Frustrated array of π junctions on the triangular bilayer: moment bootstrap

On the infinite triangular bilayer (one layer directly above the other), each site has a phase θ and an integer charge n = −i∂/∂θ. A site has 6 in-plane bonds and 1 interlayer bond. With θ_ij = θ_i − θ_j,
H = ½ Σ n_i² + (2/3) Σ_in-plane cos θ_ij + (1/6) Σ_interlayer cos θ_ij.
Bound the ground-state energy per site, e.

Bounds and proved ranges are rounded outwards (lower ends down, upper ends up). Gaps come from the rounded bounds.

A first lower bound is an uncertainty relation. Let C + iS = −(2/3) Σ_in-plane exp i(θ − θ_j) − (1/6) exp i(θ − θ_interlayer) around a site, so that C² + S² ≤ 625/36. For A = n − i(1/3)S, A†A ≥ 0 reads n² ≥ (1/3)C − (1/9)S². A site's energy is at least ½n² − ½C ≥ (1/18)C² − (1/3)C − 625/648, so e ≥ −949/648.

Trial states give the upper bounds −0.414 from a mean-field product with |⟨exp iθ⟩| = 0.81; −0.422 from a product of clusters of 4 sites.

The bootstrap works with the moments of a large periodic lattice's ground state, which stays a ground state when averaged over the space group, complex conjugation, the global phase and (θ, n) → (−θ, −n). Let 1 be a neighbour of site 0 across an in-plane bond and 2 be a neighbour across an interlayer bond, with a prime for another such neighbour, and average over the choices. Products are Weyl-ordered. Then
e = ½⟨n²⟩ + 2⟨cos(θ₀ − θ₁)⟩ + (1/12)⟨cos(θ₀ − θ₂)⟩.
Minimizing this under constraints that the ground state obeys gives a lower bound. For any operators O, the matrix ⟨O†O′⟩ is positive (positivity), and ⟨[H, O]⟩ = 0 (stationarity). As no O can lower the energy, the matrix G(O, O′) = ½⟨O†[H, O′] + O′†[H, O]⟩ is positive too (stability). For example,
⟨[H, n₀ exp i(θ₀ − θ₁)]⟩ = 1/3 + (5/3)⟨cos(θ₁ − θ₁′)⟩ + (1/12)⟨cos(θ₁ − θ₂)⟩ − ⟨n₀n₁ cos(θ₀ − θ₁)⟩ + ⟨n₀² cos(θ₀ − θ₁)⟩ − (1/3)⟨cos(2θ₀ − 2θ₁)⟩ − (5/3)⟨cos(2θ₀ − θ₁ − θ₁′)⟩ − (1/12)⟨cos(2θ₀ − θ₁ − θ₂)⟩ = 0
⟨[H, n₀ exp i(θ₀ − θ₂)]⟩ = 1/12 + 2⟨cos(θ₁ − θ₂)⟩ − ⟨n₀n₂ cos(θ₀ − θ₂)⟩ + ⟨n₀² cos(θ₀ − θ₂)⟩ − (1/12)⟨cos(2θ₀ − 2θ₂)⟩ − 2⟨cos(2θ₀ − θ₁ − θ₂)⟩ = 0
G(n, n) = −2⟨cos(θ₀ − θ₁)⟩ − (1/12)⟨cos(θ₀ − θ₂)⟩
G(exp(iθ), exp(iθ)) = 1/2
G(n exp(iθ), n exp(iθ)) = 1/8 + (3/2)⟨n²⟩ − 2⟨cos(θ₀ − θ₁)⟩ − (1/12)⟨cos(θ₀ − θ₂)⟩
G(exp(iθ), n exp(iθ)) = 1/4 + ⟨n²⟩

The first rung is positivity for the operators 1, n₀, and n_j and exp ±iθ_0j for the 7 neighbours j of site 0. Later rungs add stationarity and stability, which grow with the moments in use, and these groups of operators (not counting any that the first rung has):
phases (26 operators): exp iθ within two steps
two-step (78 operators): exp iθ_ik for two-step paths ijk that contain site 0
doubles (14 operators): exp 2iθ_ij on bonds at site 0
kicks (44 operators): exp iθ_i times 1, n_i, n_j or exp iθ_ij on the same bonds
currents (28 operators): n_i exp ±iθ_ij there
Each dual certificate is checked in interval arithmetic. Its residual is controlled by a priori bounds from ⟨n²⟩ ≤ 4.2, which holds because e is at most the energy of n = 0.

Each row keeps the earlier constraints. Where there was a choice, the first column shows the gap that each candidate would leave, and the best was taken. Gaps to −0.422 are relative to the best trial state's gain over the state n = 0, which is 0.422.
gap if added | added | moments | largest matrix | e ≥ | gap | seconds (other candidates excluded)
– | first rung | 17 | 23 | −0.672 | 59% | 0.01
phases 59%, two-step 35%, doubles 58%, kicks 31%, currents 31%, stationarity 59%, stability 59% | kicks | 55 | 44 | −0.552 | 31% | 0.04
phases 27%, two-step 27%, doubles 31%, currents 31%, stationarity 30%, stability 31% | two-step | 170 | 101 | −0.535 | 27% | 0.2
phases 25%, doubles 27%, currents 19%, stationarity 26%, stability 26% | currents | 187 | 129 | −0.504 | 19% | 0.3
phases 19%, doubles 19%, stationarity 18%, stability 19% | stationarity | 187 | 129 | −0.500 | 18% | 0.3
phases 18%, doubles 18%, stability 17% | stability | 580 | 129 | −0.495 | 17% | 2
phases 17%, doubles 17% | doubles | 668 | 143 | −0.494 | 17% | 3
– | phases | 770 | 143 | −0.494 | 17% | 3
The last rung has 69 stationarity equations. Its gap is 23% without two-step, 22% without currents, 18% without stationarity, 18% without stability and still 17% without any one of doubles, phases or kicks.

Some optimal moments of the first and last rungs follow. They are uncertified, and quantities at an optimum use their unrounded values. Extremizing a moment on the last rung, with the energy held below the best trial state's, proves a range for it. A dash marks a first-rung moment that isn't in e.
moment | first rung | last rung | proved range
⟨n²⟩ | 0.33 | 0.49 | 0.33 to 0.71
⟨cos(θ₀ − θ₁)⟩ | −0.390 | −0.344 | −0.363 to −0.277
⟨cos(θ₀ − θ₂)⟩ | −0.65 | −0.63 | −0.70 to 0.35
⟨n₀n₁⟩ | – | −0.06 | −0.17 to 0.10
⟨cos(2θ₀ − 2θ₁)⟩ | – | −0.10 | −0.18 to 0.16
At the last optimum, G(exp(iθ), n exp(iθ))² ≤ G(exp(iθ), exp(iθ)) G(n exp(iθ), n exp(iθ)) reads 0.743² ≤ 0.500 × 1.60. In all, −0.494 ≤ e ≤ −0.422. Fitted to the last rung's moments, the operator A ≈ n₀ + 0.36i Σ_in-plane sin θ_0j + 0.31i Σ_interlayer sin θ_0j + 0.04i Σ_in-plane sin 2θ_0j + 0.058i Σ_interlayer sin 2θ_0j has ⟨A†A⟩ = 0.0054 before rounding, against 0.49 for its first term alone, so its square is a nearly tight constraint.

With kicks, two-step, currents, stationarity and stability added, at other Josephson couplings:
factor | e ≥ | trial state's e | ⟨n²⟩
1/4 | −0.043 | −0.012 | 0.03 to 0.25
1/2 | −0.163 | −0.101 | 0.09 to 0.50
2 | −1.284 | −1.198 | 0.66 to 1.00
4 | −3.04 | −2.93 | 1.10 to 1.41